A sum of squares for a Heisenberg magnet on a trigonal bipyramid

Site i has spin sᵢ and spin vector Sᵢ (ħ = 1). Enclose the lowest eigenvalue E₀ of
  (a) H = 2S₁·S₂ + 2S₁·S₃ + S₁·S₄ + S₁·S₅ + 2S₂·S₃ + S₂·S₄ + S₂·S₅ + S₃·S₄ + S₃·S₅, with all spins 1/2
  (b) H = 4S₁·S₂ + 4S₁·S₃ + 5S₁·S₄ + S₁·S₅ + 4S₂·S₃ + 5S₂·S₄ + 5S₂·S₅ + 5S₃·S₄ + 5S₃·S₅, with all spins 1/2

Bounds are rounded outwards (lower ones down, upper ones up). Percentages come from the rounded numbers as printed.

(a) The aim is to write the energy as a constant plus squares A†A, whose means cannot be negative. Write [i j] for 4Sᵢ·Sⱼ. For spins ½, [i j]² = 3 − 2[i j] and [i j][j k] + [j k][i j] = 2[i k]. H is unchanged by the site permutations (1 2 3), (1 2) and (4 5). Average the ground state over the group that these generate, and write ≃ between operators that then have equal means. Let K = 4H ≃ 6[1 2] + 6[1 4], and take
  A₁ = 8 + 3[1 2] + 3[1 3] + 2[1 4] + 2[1 5]
    A₁² = 142 + 30[1 2] + 30[1 3] + 24[1 4] + 24[1 5] + 18[2 3] + 12[2 4] + 12[2 5] + 12[3 4] + 12[3 5] + 8[4 5] ≃ 142 + 78[1 2] + 96[1 4] + 8[4 5]
  A₂ = 3 + [1 2] + [1 3] + [2 3]
    A₂² = 18 + 6[1 2] + 6[1 3] + 6[2 3] ≃ 18 + 18[1 2]
Let W = A₁² + A₂², and compare it with the energy term by term:
operator | coefficient in W | in 16K
[1 2] | 78 + 18 = 96 | 96
[1 4] | 96 | 96
[4 5] | 8 | 0
1 | 142 + 18 = 160 | 0
So 16K ≃ W − 160 − 8[4 5]. As ⟨W⟩ ≥ 0 and each bracket is −3 or 1, 4E₀ ≥ (−160 − 8)/16 = −21/2 = −10.5.

For an upper bound, take the state with
  S₄ + S₅ (spin 1) and S₁ coupled to spin 1/2 up, with scalar product −1 and ⟨S₁ᶻ⟩ = −1/6, ⟨S₄ᶻ⟩ = ⟨S₅ᶻ⟩ = 1/3
  the singlet S₂·S₃ = −3/4
In a group of sites at its largest spin p, Sᵢ acts as sᵢ/p times the group's spin, and an inner bond gives sᵢsⱼ. The moments follow from a rule: if spins p and q are coupled to total spin S with Sᶻ = S, the first has the mean z component [S(S+1) + p(p+1) − q(q+1)]/(2S + 2). A bond between separate factors of the state gives ⟨Sᵢᶻ⟩⟨Sⱼᶻ⟩. This gives ⟨H⟩ = −1/2 − 1/2 + 2·(−3/4) = −5/2 = −2.5.

Hence −2.625 ≤ E₀ ≤ −2.5, a gap of 5.0% of the trial energy's depth below the spectrum's mean (at 0). Numerically (uncertified) E₀ ≈ −2.5000, so the lower bound has all of the slack.

(b) H is unchanged by the site permutation (2 3). Average the ground state over the group that this generates, and write ≃ between operators that then have equal means. Let K = 4H ≃ 8[1 2] + 5[1 4] + [1 5] + 4[2 3] + 10[2 4] + 10[2 5], and take
  A₁ = 2[1 4] − [1 5] − [2 5] − [3 5] − 5[4 5]
    A₁² = 96 + 2[1 4] − 54[4 5] − 4[1 4][2 5] − 4[1 4][3 5] − 22[1 5] + 2[1 2] + 2[1 3] − 2[2 5] + 2[2 3] + 10[2 4] − 2[3 5] + 10[3 4] ≃ 96 + 2[1 4] − 54[4 5] − 8[1 4][2 5] − 22[1 5] + 4[1 2] − 4[2 5] + 2[2 3] + 20[2 4]
  A₂ = 9 − 2[1 4] + 5[2 3] + 4[2 5] + 4[3 5]
    A₂² = 264 − 44[1 4] + 72[2 3] + 80[2 5] + 80[3 5] − 20[1 4][2 3] − 16[1 4][2 5] − 16[1 4][3 5] ≃ 264 − 44[1 4] + 72[2 3] + 160[2 5] − 20[1 4][2 3] − 32[1 4][2 5]
  A₃ = 9 + 2[1 2] + [1 4] + [2 3] + 3[2 4] + 2[2 5]
    A₃² = 138 + 34[1 2] + 28[1 4] + 16[2 3] + 40[2 4] + 28[2 5] + 4[1 3] + 8[1 5] + 2[1 4][2 3] + 4[1 4][2 5] + 6[3 4] + 4[3 5] + 12[4 5] ≃ 138 + 38[1 2] + 28[1 4] + 16[2 3] + 46[2 4] + 32[2 5] + 8[1 5] + 2[1 4][2 3] + 4[1 4][2 5] + 12[4 5]
Let W = A₁² + A₂² + 10A₃²:
operator | in W | in 48K
[1 2] | 4 + 10·38 = 384 | 384
[1 4] | 2 − 44 + 10·28 = 238 | 240
[1 5] | −22 + 10·8 = 58 | 48
[2 3] | 2 + 72 + 10·16 = 234 | 192
[2 4] | 20 + 10·46 = 480 | 480
[2 5] | −4 + 160 + 10·32 = 476 | 480
[4 5] | −54 + 10·12 = 66 | 0
[1 4][2 5] | −8 − 32 + 10·4 = 0 | 0
[1 4][2 3] | −20 + 10·2 = 0 | 0
1 | 96 + 264 + 10·138 = 1740 | 0
So 48K ≃ W − 1740 + 2[1 4] − 10[1 5] − 42[2 3] + 4[2 5] − 66[4 5]. Thus 4E₀ ≥ (−1740 − 6 − 10 − 42 − 12 − 66)/48 = −469/12 ≥ −39.0834.

For an upper bound, take 2a + 2b − c, where a = (2,4)(3,5), b = (2,5)(3,4), c = (1,2)(3,4) are products of singlets (↑↓ − ↓↑)/√2, with the free spin up. Between two of them, Sᵢ·Sⱼ is −3/4 or 3/4 times the overlap if their bonds link i to j in an odd or even number of steps, and otherwise 0. So
  ⟨a|H|a⟩ = (3/4)(−5 − 5) = −15/2
  ⟨a|b⟩ = 1/2, ⟨a|H|b⟩ = (3/8)(4 − 5 − 5 − 5 − 5) = −6
  ⟨a|c⟩ = −1/4, ⟨a|H|c⟩ = (−3/16)(−4 − 4 + 5 + 1 + 4 − 5 − 5 − 5 − 5) = 27/8
  ⟨b|H|b⟩ = (3/4)(−5 − 5) = −15/2
  ⟨b|c⟩ = −1/2, ⟨b|H|c⟩ = (−3/8)(−4 + 1 − 5 − 5) = 39/8
  ⟨c|H|c⟩ = (3/4)(−4 − 5) = −27/4
and ⟨H⟩ = [4·(−15/2) + 8·(−6) − 4·(27/8) + 4·(−15/2) − 4·(39/8) − 27/4]/[4 + 8·(1/2) − 4·(−1/4) + 4 − 4·(−1/2) + 1] = −591/64 ≤ −9.2343.

Hence −9.7709 ≤ E₀ ≤ −9.2343, a gap of 5.8% of the trial energy's depth below the spectrum's mean (at 0). Numerically E₀ ≈ −9.3142, so the lower bound has 85% of the slack.